Bazley's bounds for two particles on a sphere around a magnetic monopole, with inverse-quartic repulsion

Two charged particles on a sphere that is pierced evenly by four flux quanta have H = ½(π₁² + π₂²) + V, with V = 80/r⁴ along the chord r, for unit radius. The π are kinetic momenta, every Landau level is kept, and there is no Zeeman term. E is the lowest level with total angular momentum 0, whose states are spatially symmetric.

Bounds are rounded outwards (lower ones down, upper ones up). Gaps come from the printed numbers.

Write the state as f(r) times the free state in the lowest Landau level. On f, H = 2 + K + V, and means ⟨…⟩ have the weight r⁹ on [0, 2]. Here Krᵏ = ¼k(k + 10) rᵏ − k(k + 8) rᵏ⁻², so Kr² = −20 + 6r². ⟨Krᵏ⟩ = 0 gives ⟨r⁻⁴⟩ = 5/48, ⟨r⁻²⟩ = 5/16, ⟨r²⟩ = 10/3, ⟨r⁴⟩ = 80/7, ⟨r⁶⟩ = 40 and ⟨r⁸⟩ = 1280/9.

K has eigenfunctions f₀ = 1 and f₁ = 1 − (3/10)r², at 0 and 6, and ⟨f₁²⟩ = ⟨1 − (3/5)r² + (9/100)r⁴⟩ = 1 − 2 + 36/35 = 1/35. If P projects on the first n, Schwarz's inequality gives Bazley's V ≥ P(PV⁻¹P)⁻¹P. K plus this smaller operator is an n × n matrix with all other levels untouched, so its levels are lower bounds. V⁻¹ = r⁴/80 needs
⟨f₀|r⁴|f₀⟩ = ⟨r⁴⟩ = 80/7
⟨f₀|r⁴|f₁⟩ = ⟨r⁴ − (3/10)r⁶⟩ = 80/7 − 12 = −4/7
⟨f₁|r⁴|f₁⟩ = ⟨r⁴ − (3/5)r⁶ + (9/100)r⁸⟩ = 80/7 − 24 + 64/5 = 8/35.
Normalized, V⁻¹ ≈ [[0.1429, −0.04226], [−0.04226, 0.1000]], which is inverted before rounding.
n = 1 gives the level 80/(80/7) ≈ 7.000, but f₁ stays at 6, so only E − 2 ≥ 6.
For n = 2, inverting and adding K gives [[8.0000, 3.3806], [3.3806, 17.4286]], with lowest eigenvalue 12.7143 − √(4.7143² + 3.3806²) ≈ 6.913 < 14, so E − 2 ≥ 6.913.

From above, ⟨1/r⁴ − (3/10)/r²⟩ = 5/48 − 3/32 = 1/96 and ⟨1/r⁴ − (3/5)/r² + 9/100⟩ = 5/48 − 3/16 + 9/100 = 1/150 give the Ritz matrix [[8.3333, 4.9301], [4.9301, 24.6667]], with lowest eigenvalue 16.5 − √(8.1667² + 4.9301²) ≈ 6.961. Here are the bounds on E − 2, with gaps relative to V's shift of this level, about 6.92.
n | lower | upper | gap
1 | 6.000 | 8.334 | 34%
2 | 6.913 | 6.961 | 0.69%
4 | 6.923871 | 6.923890 | 0.00027%
8 | 6.923882674 | 6.923882724 | 7.2×10⁻⁷%
16 | 6.92388270709 | 6.92388270711 | 2.9×10⁻¹⁰%
Altogether 8.92388270709 ≤ E ≤ 8.92388270711.